Lowest energy at 8 flux quanta per cell in a hexagonal lattice with plane group p3m1

A spinless charge in the infinite plane has H = (−i∇ − A)² + V, with

V = 0.05 C₁ + 0.05 C₂
C₁ = sin x − sin y − sin(x − y)
C₂ = cos(3x − 2y) + cos(3x − y) + cos(2x − 3y) + cos(2x + y) + cos(x − 3y) + cos(x + 2y)

The coordinates are the phases bᵢ·r of the cell's reciprocal basis, so ∇² = ∂x² + ∂x∂y + ∂y², with energies in units of ħ²b₁²/2m. Reciprocal vectors G = (h, j) have integer entries, and |G|² = h² + hj + j². Lengths are in units of 1/b₁. The field B = curl A is uniform, and B times the cell's area is 2π × 8. Bound the bottom E₀ of the spectrum.

Bounds are rounded outwards (lower ones down, upper ones up) unless marked ≈, and the factors exp(−X/2) and √(1 − exp(−X)) below are rounded up. Percentages come from the printed numbers.

The cell's area is 4π²/√0.75, so B ≈ 1.102658, and without V the Landau levels are (2n + 1)B. Term by term V ≥ −(0.05×3 + 0.05×6) = −0.45, and subdividing the cell proves V ≥ v = −0.28. Hence E₀ ≥ B + v ≥ 0.8226. By the diamagnetic inequality, E₀ is also at least its value with no field, which plane waves put above −0.0049. To mix the two, let K = (−i∇ − A)² ≥ B and write H = 0.9K + (0.1K + V). The bracket is at least the bottom of −0.1∇² + V, which plane waves put above −0.0482. So E₀ ≥ 0.9B − 0.0482 ≥ 0.9441, better than either.

Let P project on the lowest Landau level. It turns a wave exp(iG·r) into exp(−X/2) times a unitary, with X = |G|²/2B. These are the waves of V and V²:

wave | G² | sum of coefficients' sizes ≤ | X | exp(−X/2) ≤
C₁ | 1 | 3 | 0.4534 | 0.798
C₂ | 7 | 6 | 3.174 | 0.205
C₄ = cos(2x − y) + cos(x − 2y) + cos(x + y) | 3 | 3 | 1.36 | 0.507
C₅ = cos 2x + cos 2y + cos(2x − 2y) | 4 | 3 | 1.814 | 0.404
C₆ = sin 2x − sin 2y − sin(2x − 2y) | 4 | 3 | 1.814 | 0.404
C₇ = sin(3x − 2y) − sin(3x − y) + sin(2x − 3y) − sin(2x + y) − sin(x − 3y) + sin(x + 2y) | 7 | 6 | 3.17 | 0.205
C₈ = sin 3x − sin 3y − sin(3x − 3y) | 9 | 3 | 4.081 | 0.130
C₉ = cos(4x − 2y) + cos(2x − 4y) + cos(2x + 2y) | 12 | 3 | 5.44 | 0.066
C₁₀ = sin(4x − 3y) − sin(4x − y) + sin(3x − 4y) − sin(3x + y) − sin(x − 4y) + sin(x + 3y) | 13 | 6 | 5.89 | 0.053
C₁₁ = cos 4x + cos 4y + cos(4x − 4y) | 16 | 3 | 7.26 | 0.027
C₁₂ = cos(5x − 4y) + cos(5x − y) + cos(4x − 5y) + cos(4x + y) + cos(x − 5y) + cos(x + 4y) | 21 | 6 | 9.52 | 0.009
C₁₃ = cos 5x + cos 5y + cos(5x − 5y) | 25 | 3 | 11.3 | 0.004
C₁₄ = cos(6x − 3y) + cos(3x − 6y) + cos(3x + 3y) | 27 | 3 | 12.2 | 0.003
C₁₅ = cos(6x − 4y) + cos(6x − 2y) + cos(4x − 6y) + cos(4x + 2y) + cos(2x − 6y) + cos(2x + 4y) | 28 | 6 | 12.7 | 0.002

So ‖PVP‖ ≤ 0.15×0.798 + 0.3×0.205 = 0.1812. Each wave leaks out of the level with amplitude √(1 − exp(−X)), so the squared coupling to higher levels is at most (0.15×0.604 + 0.3×0.979)² ≤ 0.1477. It's also at most ‖PV²P‖, and
V² = 0.01125 + 0.0025 C₂ + 0.005 C₄ − 0.00125 C₅ + 0.005 C₆ + 0.0025 C₇ − 0.005 C₈ + 0.0025 C₉ − 0.0025 C₁₀ + 0.0025 C₁₁ + 0.0025 C₁₂ + 0.0025 C₁₃ + 0.0025 C₁₄ + 0.00125 C₁₅
makes that at most 0.01125 + 0.015×0.205 + 0.015×0.507 + 0.00375×0.404 + 0.015×0.404 + 0.015×0.205 + 0.015×0.13 + 0.0075×0.066 + 0.015×0.053 + 0.0075×0.027 + 0.015×0.009 + 0.0075×0.004 + 0.0075×0.003 + 0.0075×0.002 ≤ 0.0363. The two blocks of H are at least B − 0.1812 ≥ 0.92145 and 3B + v ≥ 3.02797. The 2×2 matrix with that diagonal and squared coupling 0.0363 gives E₀ ≥ 0.9043, which is no improvement. From above, the level's Gaussian state damps each wave by exp(−X). Centred at (4/3, 2/3)π, where C₁ ≈ −2.598 and C₂ ≈ −3.000, it gives E₀ ≤ 1.0139.

The unitaries for (1, 0) and (0, 1) commute up to exp(±2πi × 1/8), so they reduce to 8×8 clock and shift matrices, times phases exp(iθ₁) and exp(iθ₂). Now let P keep N levels. At each θ, Ritz's method gives an upper bound. Any E < (2N + 1)B + v is a lower one if no eigenvalue falls below it on subtracting [PV²P − (PVP)²]/[(2N + 1)B + v − E] (Schur). The best state's energy is stationary in θ, so a grid of half-spacing δ misses it by at most ½Σ|V(G)|(|h| + |j|)²δ² ≈ 2.65δ², an allowance that the lower bounds include.

N | (2N + 1)B + v | E₀ ≥ | E₀ ≤ | width/(B − E₀) | allowance for θ | time
1 | 3.03 | 1.0079 | 1.0130 | 5.5% | 0.00014 | 2.9 s
2 | 5.23 | 1.0096 | 1.0113 | 1.8% | 0.00014 | 2.3 s
4 | 9.64 | 1.01014 | 1.01058 | 0.48% | 0.00014 | 4.7 s
8 | 18.47 | 1.01019 | 1.01034 | 0.16% | 0.00014 | 18 s

So 1.01019 ≤ E₀ ≤ 1.01034, and the lattice lowers the energy by between 0.09231 and 0.09247. The lowest level's upper bound alone finds 97% of the proved 0.09231. At other fields:

flux quanta | B | E₀ | B − E₀
0 | 0 | [−0.0049, −0.0048] | [0.0048, 0.0049]
4 | 0.55133 | [0.4905, 0.4907] | [0.0606, 0.0609]
8 | 1.102658 | [1.01019, 1.01034] | [0.09231, 0.09247]
16 | 2.20532 | [2.0656, 2.0660] | [0.1393, 0.1398]